Ground-state bootstrap of a ring of quartic oscillators

On the whole of ℝ⁴, with ħ = 1, H = ½(p_x² + p_y² + p_z² + p_w²) + V and
  V = 0.5(x⁴ + y⁴ + z⁴ + w⁴) − 0.25(xw + xy + yz + zw).
Bound the ground energy E₀ on both sides.

Bounds, including derived ones, are rounded outwards (lower ones down, upper ones up). Widths and growth factors come from the printed numbers, and keep two significant digits.

Expanded, V = 0.5x⁴ + 0.5y⁴ + 0.5z⁴ + 0.5w⁴ − 0.25xy − 0.25xw − 0.25yz − 0.25zw. The ground state is invariant under (x, y, z, w) → (−x, −y, −z, −w), (y, w) → (w, y), (x, z) → (z, x) and (x, y, z, w) → (y, x, w, z). The partial derivatives of V are
  V_x = 2x³ − 0.25y − 0.25w
  V_y = 2y³ − 0.25x − 0.25z
  V_z = 2z³ − 0.25y − 0.25w
  V_w = 2w³ − 0.25x − 0.25z
Stationarity, ⟨[H, O]⟩ = 0, gives
  O = xp_x: ⟨p_x²⟩ = 2⟨x⁴⟩ − 0.25⟨xy⟩ − 0.25⟨xw⟩
So E₀ = ⟨ε⟩, with ε = 1.5x⁴ + 1.5y⁴ + 1.5z⁴ + 1.5w⁴ − 0.5xy − 0.5xw − 0.5yz − 0.5zw.

Every state has ⟨O†O⟩ ≥ 0, and the ground state also has ⟨O†[H, O]⟩ ≥ 0, as O cannot lower its energy. For O = ∂_x + W, with a polynomial W, these are ⟨P⟩ ≥ 0 and ⟨N⟩ ≥ 0, where
  P = xV_x + W² − W_x, N = ½V_xx − 2WV_x + 0.5|∇W|², and likewise in the other variables.

From below:
  O = ∂_x + x − 0.1y − 0.1w: P₁ = 2x⁴ + x² − 0.45xy − 0.45xw + 0.01y² + 0.02yw + 0.01w² − 1
  O = ∂_y − 0.1x + y − 0.1z: P₂ = 2y⁴ + 0.01x² − 0.45xy + 0.02xz + y² − 0.45yz + 0.01z² − 1
  O = ∂_z − 0.1y + z − 0.1w: P₃ = 2z⁴ + 0.01y² − 0.45yz + 0.02yw + z² − 0.45zw + 0.01w² − 1
  O = ∂_w − 0.1x − 0.1z + w: P₄ = 2w⁴ + 0.01x² + 0.02xz − 0.45xw + 0.01z² − 0.45zw + w² − 1
  ε − 0.5P₁ − 0.5P₂ − 0.5P₃ − 0.5P₄ = 0.5x⁴ + 0.5y⁴ + 0.5z⁴ + 0.5w⁴ − 0.51x² − 0.05xy − 0.02xz − 0.05xw − 0.51y² − 0.05yz − 0.02yw − 0.51z² − 0.05zw − 0.51w² + 2
This is 1.33 plus a sum of squares, whose exact Gram matrix has size 11.
Hence E₀ ≥ 1.33.

From above:
  O = ∂_x + 2.1x: N₅ = −8.4x⁴ + 3x² + 1.05xy + 1.05xw + 2.205
  O = ∂_y + 2.1y: N₆ = −8.4y⁴ + 1.05xy + 3y² + 1.05yz + 2.205
  O = ∂_z + 2.1z: N₇ = −8.4z⁴ + 1.05yz + 3z² + 1.05zw + 2.205
  O = ∂_w + 2.1w: N₈ = −8.4w⁴ + 1.05xw + 1.05zw + 3w² + 2.205
  −ε − 0.24N₅ − 0.24N₆ − 0.24N₇ − 0.24N₈ = 0.516x⁴ + 0.516y⁴ + 0.516z⁴ + 0.516w⁴ − 0.72x² − 0.004xy − 0.004xw − 0.72y² − 0.004yz − 0.72z² − 0.004zw − 0.72w² − 2.1168
This is −3.17 plus a sum of squares, whose exact Gram matrix has size 9.
Hence E₀ ≤ 3.17.

Give weight 1 to x, y, z and w and weight 2 to each momentum. Both conditions, for all O up to a total weight, and stationarity, for products of two such O, form a semidefinite program in the moments. Its least and greatest ⟨H⟩ bound E₀, and its duals are checked exactly. The width between the bounds is relative to the zero-point energy, E₀ − min V ≈ 2.23.

constraints | free moments | lower | upper | width | seconds
⟨V⟩ with position moments only | 11 | −0.1251 | none | — | 0.05
weight 2, without ⟨O†[H, O]⟩ ≥ 0 | 11 | 1.46 | none | — | 0.06
weight 2 (19 operators) | 11 | 1.46 | 3.12 | 0.74 | 0.09
weight 3 (55 operators) | 32 | 2.1019 | 2.186 | 0.038 | 0.4
weight 4 (140 operators) | 77 | 2.108569 | 2.1100 | 6.4×10⁻⁴ | 2
weight 5 (316 operators) | 174 | 2.10860054 | 2.1086028 | 1.0×10⁻⁶ | 18

Trial states give E₀ ≤ 2.121 (Hartree product) and E₀ ≤ 2.10860122 (15 oscillator states a variable). The bootstrap's upper bound passes the first at weight 4.

With constraints left out at weight 4, each bound's distance from the opposite end of the best interval, [2.10860054, 2.10860122], grows by the factor in brackets:

restriction | lower | upper
momenta appear in no product | 2.092 (×520) | 3.08 (×690)
no product of two momenta | 2.10833 (×8.4) | 2.1101 (×1.1)
no O above weight 2 mixes three variables | 2.108568 (×1.0) | 2.1100 (×1.0)
⟨O†O⟩ only without momenta | 1.63 (×15000) | 2.31 (×140)
⟨O†O⟩ only to weight 3 | 2.1021 (×200) | 2.136 (×20)

The same constraints bound other means. The further columns are uncertified.

mean of | certified at weight 4 | a loose optimum at weight 2, without ⟨O†[H, O]⟩ ≥ 0 | Hartree product state
x² | [0.3645, 0.3657] | 0.5175 | 0.36
xy | [0.02428, 0.02478] | 0.070 | 0 within 10⁻⁴
yw | [0.00452, 0.00518] | 0.026 | 0 within 10⁻⁴
x⁴ | [0.35960, 0.35988] | 0.2678 | 0.35
p_x² | [0.70696, 0.70743] | 0.50 | 0.71

The loose optimum has ⟨x⁴⟩/⟨x²⟩² = 1.00, as if |x| took a single value, while the true ratio is in [2.688, 2.709]. The covariance of x and y is in [0.02428, 0.02478], so they are correlated. The variance of x is at least 0.364, so the dipole sum rule makes its polarizability at least 4 × 0.364² ≥ 0.529.